Lower bounds from spin-reflection positivity for a 12-site piece of the triangular lattice in the attractive Hubbard model

The sites, with one orbital each, lie on a triangular grid:

 1   2   3   4   5
   6       7   8   9
            10  11  12

The 20 nearest-neighbour bonds are 1–2–3–4–5, 7–8–9, 10–11–12, 1–6, 2–6, 3–7, 4–7, 4–8, 5–8, 5–9, 7–10, 8–10, 8–11, 9–11 and 9–12. The Hamiltonian is H = −t Σ hᵢⱼ + U Σ nᵢ↑nᵢ↓, where hᵢⱼ = Σσ (c†ᵢσ cⱼσ + h.c.) hops along a bond. Here t = −1 and U = −1, so energies are in units of |t|.

E(N) is the lowest energy of this finite lattice model with N electrons. We certify E(12) and its even neighbours.

Bounds are rounded outwards (lower ones down, upper ones up), unless marked ≈. Differences and percentages come from the printed numbers.

Every multiplet of 12 electrons has a state with six of each spin. Its amplitudes form a 924×924 matrix W, indexed by the up and down occupations a and b. H acts as L(W) = TW + WT + D∘W, where T is the one-body operator for six spinless fermions, ∘ multiplies entries and D(a, b) = −a·b. So D is minus a Gram matrix.

Replacing a Hermitian W by |W| can't raise that term and changes no other, so some lowest state has W₀ ⪰ 0 (Lieb). If W ≻ 0 and L(W) ⪰ eW, then E(12) tr(W₀W) = tr(W₀L(W)) ≥ e tr(W₀W). This matrix form of Barta's bound needs only 924×924 factorizations for 853,776 amplitudes. The one-electron levels are −2.107, −2, −1.550, −1.254, −1 (twice), −0.619, 0.477, 1, 1.827, 2.320 and 3.906. W = 1 has L(W) = 2T − 6, so the lowest six give e ≈ 2×(−8.911) − 6 = −23.822. The best determinant found gives −20.95059 and a converged Lanczos vector −21.13542. Errors below are measured from the latter, as shares of the correlation energy between the two, 0.18483.

The matrix exp(−βT) is a number-projected BCS state, and multiplying its entries by exp(−gD), a Gutzwiller factor, keeps it positive. With tr W² = 1 and δ = 10⁻⁷ added to the diagonal, the largest e and the Rayleigh quotient bracket E(12) (a dash is below −100):

β | g = 0 | g = 0.05 | g = 0.1 | g = 0.2 | g = 0.3
0.3 | [−22.2, −15.8] | [−22.3, −15.5] | [−22.3, −15.2] | [−22.4, −14.6] | [−22.5, −14.0]
0.5 | [−21.75, −18.5] | [−21.80, −18.3] | [−21.84, −18.1] | [−21.94, −17.6] | [−22.04, −17.0]
0.7 | [−33, −19.7] | [−21.55, −19.6] | [−21.59, −19.5] | [−21.69, −19.1] | [−21.79, −18.7]
1.5 | [–, −20.76] | [−45, −20.81] | [−25.0, −20.82] | [−21.36, −20.76] | [−21.45, −20.58]
3 | [–, −20.91] | [−60, −20.99] | [−49, −21.036] | [−45, −21.038] | [−44, −20.92]
10 | [–, −20.93] | [–, −21.01] | [–, −21.068] | [–, −21.086] | [–, −20.99]

The best lower bound here, at β = 1.5 and g = 0.2, errs by 122%, and the best upper bound, at β = 10 and g = 0.2, by 27%. The latter state's own lower bound is worse than that of W = 1. Lanczos vectors grown from W = 1 needn't be positive, so δ is tuned for their lower bounds.

steps | least eigenvalue of W | δ | E(12) ≥ | error | E(12) ≤ | error
4 | −0.04 | 0.1 | −22.52 | 749% | −17.696 | >1000%
8 | −0.01 | 0.03 | −21.42 | 154% | −20.638 | 269%
12 | −0.02 | 0.1 | −21.59 | 246% | −20.994 | 77%
16 | −0.02 | 0.3 | −22.61 | 798% | −21.115 | 11%
24 | −4×10⁻⁴ | 0.003 | −21.62 | 262% | −21.13491 | 0.28%
32 | −6×10⁻⁵ | 0.001 | −21.202 | 36% | −21.13541 | 0.0054%

After 96 Lanczos steps, W's eigenvalues begin 0.967, 0.155, 0.109, 0.103 and 0.070, and 57 of the 924 are below 10⁻⁷. With δ = 10⁻⁷ it proves −21.13544 ≤ E(12) ≤ −21.13542, in 10 s. Other sectors go the same way.

N | size of W | free electrons | E(N) ≥ | E(N) ≤ | E(N) − E(N − 2)
6 | 220 | −11.314 | −12.4252 | −12.4251 | –
8 | 495 | −13.822 | −15.6168 | −15.6167 | [−3.1917, −3.1915]
10 | 792 | −15.822 | −18.4776 | −18.4775 | [−2.8609, −2.8607]
12 | 924 | −17.822 | −21.1355 | −21.1354 | [−2.6580, −2.6578]
14 | 792 | −19.060 | −23.3487 | −23.3486 | [−2.2133, −2.2131]
16 | 495 | −18.106 | −23.6238 | −23.6237 | [−0.2752, −0.2750]

So at N = 12 the next pair costs 0.4445 to 0.4449 more than the last, against 0.762 for free electrons.